A sum of squares for two coupled anharmonic coordinates

(a) A particle in two dimensions has H = −∇² + V with V = x⁴ + x³y + y⁴/4 + xy/4 + y² (ħ²/2m = 1). E₀ is its lowest energy. Enclose E₀ between a sum of squares and a Gaussian.
(b) As in (a), with V = x⁴ + x³y + 2y⁴ + xy/4 + y².
(c) As in (a), with V = x⁴ + x³y + 9y⁴ + xy/4 + y².

Bounds are rounded outwards (lower ones down, upper ones up). Gaps and percentages come from the rounded numbers as printed.

(a) For any real vector field W, H = ΣAᵢ†Aᵢ + U with Aᵢ = ∂ᵢ + Wᵢ and U = V + div W − |W|². So E₀ ≥ min U.

W = (2x/3, 2y/3) has div W = 4/3 and |W|² = 4x²/9 + 4y²/9, so
  U = x⁴ + x³y + y⁴/4 − 4x²/9 + xy/4 + 5y²/9 + 4/3
    = (x² + xy/2 − y²/3 − 7/18)² + (5/36)(6xy/5 + y² − 2/15)² + (13/60)(xy + 1/26)² + (1/3)(x + y)² + 6623/5616
and E₀ ≥ 6623/5616 > 1.17.

W = (3x/4, 3y/4) has div W = 3/2 and |W|² = 9x²/16 + 9y²/16, so
  U = x⁴ + x³y + y⁴/4 − 9x²/16 + xy/4 + 7y²/16 + 3/2
    = (x² + xy/2 − y²/4 − 13/32)² + (3/16)(2xy/3 + y² − 1/24)² + (1/6)(xy + 1/2)² + (1/4)(x + y)² + 331/256
and E₀ ≥ 331/256 > 1.29.

W = (x + y/5, x/5 + y) has div W = 2 and |W|² = 26x²/25 + 4xy/5 + 26y²/25, so
  U = x⁴ + x³y + y⁴/4 − 26x²/25 − 11xy/20 − y²/25 + 2
    = (x² + xy/2 − y²/6 − 13/25)² + (2/9)(3xy/8 + y² − 12/25)² + (5/96)(xy + 12/25)² + 2083/1250
and E₀ ≥ 2083/1250 > 1.66.

Upper bound. Let ψ² be Gaussian with covariance C = [[α, κ], [κ, β]] and mean 0, so that its kinetic energy is tr C⁻¹/4. Here ⟨V⟩ = 3α² + 3ακ + 3β²/4 + κ/4 + β. With α = 2/5, β = 2/5 and κ = −1/10, E₀ ≤ (2/3 + 2/3) + (12/25 − 3/25 + 3/25 − 1/40 + 2/5) = 1313/600 < 2.19.

So 1.66 ≤ E₀ ≤ 2.19, a gap of 25% of the zero-point energy (2.15). Numerically (uncertified) E₀ ≈ 2.150. On the same scale the lower bounds 1.17, 1.29 and 1.66 miss it by 46%, 40% and 23%, and the upper by 1.9%.

(b) W = (x, y) has div W = 2 and |W|² = x² + y², so
  U = x⁴ + x³y + 2y⁴ − x² + xy/4 + 2
    = (x² + xy/2 − y²/2 − 1/2)² + (7/4)(xy/7 + y² − 1/7)² + (5/7)(xy + 23/40)² + 473/320
and E₀ ≥ 473/320 > 1.478.

W = (x/2, 3y/2) has div W = 2 and |W|² = x²/4 + 9y²/4, so
  U = x⁴ + x³y + 2y⁴ − x²/4 + xy/4 − 5y²/4 + 2
    = (x² + xy/2 − y²/2 − 1/8)² + (7/4)(xy/7 + y² − 11/28)² + (5/7)(xy + 2/5)² + 8/5
and E₀ ≥ 8/5 = 1.6.

W = (x + y/6, x/6 + 4y/3) has div W = 7/3 and |W|² = 37x²/36 + 7xy/9 + 65y²/36, so
  U = x⁴ + x³y + 2y⁴ − 37x²/36 − 19xy/36 − 29y²/36 + 7/3
    = (x² + xy/2 − y²/6 − 37/72)² + (71/36)(3xy/71 + y² − 247/852)² + (17/213)(xy + 11/51)² + y²/6 + 872/459
and E₀ ≥ 872/459 > 1.899.

Upper bound. Here ⟨V⟩ = 3α² + 3ακ + 6β² + κ/4 + β. With α = 1/3, β = 1/4 and κ = −1/30, E₀ ≤ (225/296 + 75/74) + (1/3 − 1/30 + 3/8 − 1/120 + 1/4) = 2389/888 < 2.691.

So 1.899 ≤ E₀ ≤ 2.691, a gap of 30% of the zero-point energy (2.64). Numerically (uncertified) E₀ ≈ 2.6429. On the same scale the lower bounds 1.478, 1.600 and 1.899 miss it by 44%, 40% and 28%, and the upper by 1.8%.

(c) W = (x, y) has div W = 2 and |W|² = x² + y², so
  U = x⁴ + x³y + 9y⁴ − x² + xy/4 + 2
    = (x² + xy/2 − y²/2 − 1/2)² + (35/4)(xy/35 + y² − 1/35)² + (26/35)(xy + 107/208)² + 2573/1664
and E₀ ≥ 2573/1664 > 1.54.

W = (x, 2y) has div W = 3 and |W|² = x² + 4y², so
  U = x⁴ + x³y + 9y⁴ − x² + xy/4 − 3y² + 3
    = (x² + xy/2 − y² − 1/2)² + 8(xy/16 + y² − 1/4)² + (55/32)(xy + 16/55)² + 463/220
and E₀ ≥ 463/220 > 2.10.

W = (x + y/8, x/8 + 2y) has div W = 3 and |W|² = 65x²/64 + 3xy/4 + 257y²/64, so
  U = x⁴ + x³y + 9y⁴ − 65x²/64 − xy/2 − 193y²/64 + 3
    = (x² + xy/2 − y²/4 − 65/128)² + (143/16)(2xy/143 + y² − 837/4576)² + (71/286)(xy + 245/2272)² + 88707/36352
and E₀ ≥ 88707/36352 > 2.44.

Upper bound. Here ⟨V⟩ = 3α² + 3ακ + 27β² + κ/4 + β. With α = 1/3, β = 1/6 and κ = 0, E₀ ≤ (3/4 + 3/2) + (1/3 + 3/4 + 1/6) = 7/2 = 3.5.

So 2.44 ≤ E₀ ≤ 3.50, a gap of 31% of the zero-point energy (3.42). Numerically (uncertified) E₀ ≈ 3.424. On the same scale the lower bounds 1.54, 2.10 and 2.44 miss it by 55%, 39% and 29%, and the upper by 2.2%.